Casimir inequalities for a spin-(½, 3/2) Heisenberg strip with two sites, one triangle and two pentagons per cell

Each cell n ∈ ℤ has spins aₙ and bₙ of lengths ½ and 3/2 (ħ = 1), and

H = Σₙ [aₙ·bₙ + aₙ·bₙ₊₁ + aₙ·aₙ₊₂ + bₙ·aₙ₊₂].

Bound the ground-state energy per cell, e, in exact rationals by adding angular momenta.

Bounds and percentage ranges are rounded outwards (lower ends down, upper ends up), but a fraction's decimal after ≈ is rounded to the nearest. The gap and percentages come from the printed bounds.

Averaged over n, let x = ⟨aₙ·bₙ⟩, y = ⟨aₙ·bₙ₊₁⟩, z = ⟨aₙ·aₙ₊₂⟩ and u = ⟨bₙ·aₙ₊₂⟩, so that e = x + y + z + u. A block here is two groups of spins, with one coupling inside each and one between them. The pairs in a group of total length A add up to [A(A + 1) − Σs(s + 1)]/2, and groups of lengths A ≥ B have a scalar product in [−B(A + 1), AB]. A block's lowest level is a linear inequality on the means, and a linear program combines these.

Single bonds give x ≥ −5/4, y ≥ −5/4, z ≥ −3/4 and u ≥ −5/4, so e ≥ −5/4 − 5/4 − 3/4 − 5/4 = −9/2 = −4.5.

Blocks of three spins:
- a₁·(b₁ + b₂) ≥ −½×(3 + 1), so x + y ≥ −2 (the last optimum had −5/2).
- With a₁ + a₃ of length 0 or 1, 2 b₁·(a₁ + a₃) + 5 a₁·a₃ is at least 0 − 15/4 = −15/4 or −5 + 5/4 = −15/4, so 2x + 5z + 2u ≥ −15/4 (was −35/4).
- a₃·(b₁ + b₃) ≥ −½×(3 + 1), so x + u ≥ −2 (was −5/2).
- a₃·(b₁ + b₄) ≥ −½×(3 + 1), so y + u ≥ −2 (was −5/2).
Then e = (1/2)(x + y) + (1/5)(2x + 5z + 2u) + (1/10)(x + u) + (1/2)(y + u) ≥ −1 − 3/4 − 1/5 − 1 = −59/20 = −2.95. An optimal point is x = −1, y = −1, z = 1/20, u = −1.

Blocks of four spins:
- a₃·(b₁ + b₃ + b₄) ≥ −½×(9/2 + 1), so x + y + u ≥ −11/4 (was −3).
Then e = (2/5)(x + y) + (1/5)(x + y + u) + (1/5)(2x + 5z + 2u) + (2/5)(y + u) ≥ −4/5 − 11/20 − 3/4 − 4/5 = −29/10 = −2.9. An optimal point is x = −3/4, y = −5/4, z = −3/20, u = −3/4. Such blocks of five or six gain nothing in x, y, z and u alone.

Bring in the uncoupled p = ⟨bₙ·aₙ₊₁⟩ and q = ⟨bₙ·bₙ₊₁⟩, which must cancel in the end:
- With b₁ + b₂ + a₃ of length ½, 3/2, 5/2 or 7/2, 7 a₁·(b₁ + b₂ + a₃) + b₁·b₂ + b₁·a₃ + b₂·a₃ is at least −21/4 − 15/4 = −9, −35/4 − 9/4 = −11, −49/4 + 1/4 = −12 or −63/4 + 15/4 = −12, so 7x + 7y + 7z + u + p + q ≥ −12.
- With b₁ + a₃ of length 1 or 2, −4 b₂·(b₁ + a₃) + 3 b₁·a₃ is at least −6 − 15/4 = −39/4 or −12 + 9/4 = −39/4, so 3u − 4p − 4q ≥ −39/4.
Then e = (8/161)(7x + 7y + 7z + u + p + q) + (9/23)(x + y + u) + (3/23)(2x + 5z + 2u) + (6/23)(y + u) + (2/161)(3u − 4p − 4q) ≥ −96/161 − 99/92 − 45/92 − 12/23 − 39/322 = −129/46 ≈ −2.8043. An optimal point is x = −3/4, y = −93/92, z = −5/92, u = −91/92, p = 113/184, q = 199/184.

Bring in the uncoupled r = ⟨bₙ·bₙ₊₂⟩ and t = ⟨bₙ·bₙ₊₃⟩, which must cancel in the end:
- With a₁ + a₃ of length 0 or 1, (a₁ + a₃)·(b₁ + b₂) + 4 a₁·a₃ is at least 0 − 3 = −3 or −4 + 1 = −3, so x + y + 4z + u + p ≥ −3.
- With b₁ + b₃ + b₄ of length ½, 3/2, 5/2, 7/2 or 9/2, 9 a₃·(b₁ + b₃ + b₄) + b₁·b₃ + b₁·b₄ + b₃·b₄ is at least −12, −15, −17, −18 or −18, so 9x + 9y + 9u + q + r + t ≥ −18.
- With a₂ + b₃ of length 1 or 2, −4 b₁·(a₂ + b₃) + 3 a₂·b₃ is at least −6 − 15/4 = −39/4 or −12 + 9/4 = −39/4, so 3y − 4p − 4r ≥ −39/4.
- b₁·b₄ ≤ 3/2×3/2, so t ≤ 9/4.
Then e = (6/47)(x + y + 4z + u + p) + (8/329)(7x + 7y + 7z + u + p + q) + (3/47)(9x + 9y + 9u + q + r + t) + (3/47)(2x + 5z + 2u) + (15/188)(y + u) + (3/188)(3y − 4p − 4r) + (29/1316)(3u − 4p − 4q) − (3/47)t ≥ −18/47 − 96/329 − 54/47 − 45/188 − 15/94 − 117/752 − 1131/5264 − 27/188 = −1029/376 ≈ −2.7367. An optimal point is x = −217/376, y = −207/188, z = −15/94, u = −169/188, p = 81/376, q = 291/188, r = 525/376, t = 9/4.

All two-group blocks of up to six among nine consecutive spins (ordered a₁, b₁, a₂, …), with 16 unknowns, give e ≥ −2.5631 from 16 inequalities, a separate certificate that is not printed. The uncoupled p, q, r and t were picked with hindsight, by trying subsets of the means in this program's certificate.

From above, take products of blocks in which two groups at full length are coupled to their least total spin. The projection theorem gives the moments, and a bond between blocks has their product. Periods of 1, 2, 3 and 4 cells were searched.
- Single spins, repeated every cell: point a₁ up and b₁ down. Then x = −3/4, y = −3/4, z = 1/4 and u = −3/4, so e ≤ −2.
- Pairs: nothing lower was found.
- Up to four spins, repeated every four cells: couple b₁ + b₃ (spin 3) with a₃ to total spin 5/2, pointing down, so that, for example, ⟨b₁·a₃⟩ = −1, ⟨bᶻ₁⟩ = −10/7 and ⟨aᶻ₃⟩ = 5/14; likewise b₂ + b₄ with a₄, pointing down; point a₁, a₂ up. Then x = (−2×5/7 − 2×1)/4 = −6/7, y = (−2×5/7 − 2×25/49)/4 = −30/49, z = 5/28 and u = (−2×1 − 2×5/7)/4 = −6/7, so e ≤ −421/196 ≈ −2.1480.

Numerically, locally translation-invariant density matrices on 8 spins certify e ≥ −2.522 (2 s for the best cluster tried), and a matrix-product state of bond dimension 32 certifies e ≤ −2.497 (1 s). The gap between the rational bounds −2.5631 (from all two-group blocks) and −421/196 is 0.415, about 17% of |e| ≈ 2.497. By the numerical bounds, the rational lower bound's own error is 9 to 16% of that gap.

The matrix-product state has x = −0.8791, y = −0.9180, z = 0.1813, u = −0.8817, p = −0.5765, q = 2.0610, r = 2.0365 and t = 2.0617 (uncertified). Its excess over −1029/376 is the sum of each inequality's slack times its multiplier:

inequality | slack | multiplier | product
x + y + 4z + u + p ≥ −3 | 0.4699 | 6/47 | 0.0600
7x + 7y + 7z + u + p + q ≥ −12 | 1.2922 | 8/329 | 0.0314
9x + 9y + 9u + q + r + t ≥ −18 | 0.0500 | 3/47 | 0.0032
2x + 5z + 2u ≥ −15/4 | 1.1349 | 3/47 | 0.0724
y + u ≥ −2 | 0.2003 | 15/188 | 0.0160
3y − 4p − 4r ≥ −39/4 | 1.1560 | 3/188 | 0.0184
3u − 4p − 4q ≥ −39/4 | 1.1669 | 29/1316 | 0.0257
t ≤ 9/4 | 0.1883 | 3/47 | 0.0120

These products, from the rounded means, add up to 0.2391.

With coupling J on the u bonds, e = x + y + z + Ju. Keep to coupled pairs. Other blocks then matter too:
- a₁·(b₁ + b₂ + a₃) ≥ −½×(7/2 + 1), so x + y + z ≥ −9/4.
- a₃·(a₁ + b₄ + a₅) ≥ −½×(5/2 + 1), so y + 2z ≥ −7/4.
- With a₁ + b₁ of length 1 or 2, 4 a₃·(a₁ + b₁) + a₁·b₁ is at least −4 − 5/4 = −21/4 or −6 + 3/4 = −21/4, so x + 4z + 4u ≥ −21/4.

J | optimal x, y, z, u | e ≥
0 to 2/5 | −3/4, −5/4, −1/4, −1/2 | −9/4 − (1/2)J
2/5 to 7/5 | −3/4, −5/4, −3/20, −3/4 | −43/20 − (3/4)J
7/5 to 2 | −3/4, −7/8, 0, −9/8 | −13/8 − (9/8)J
2 to 4 | −3/4, −3/4, 1/8, −5/4 | −11/8 − (5/4)J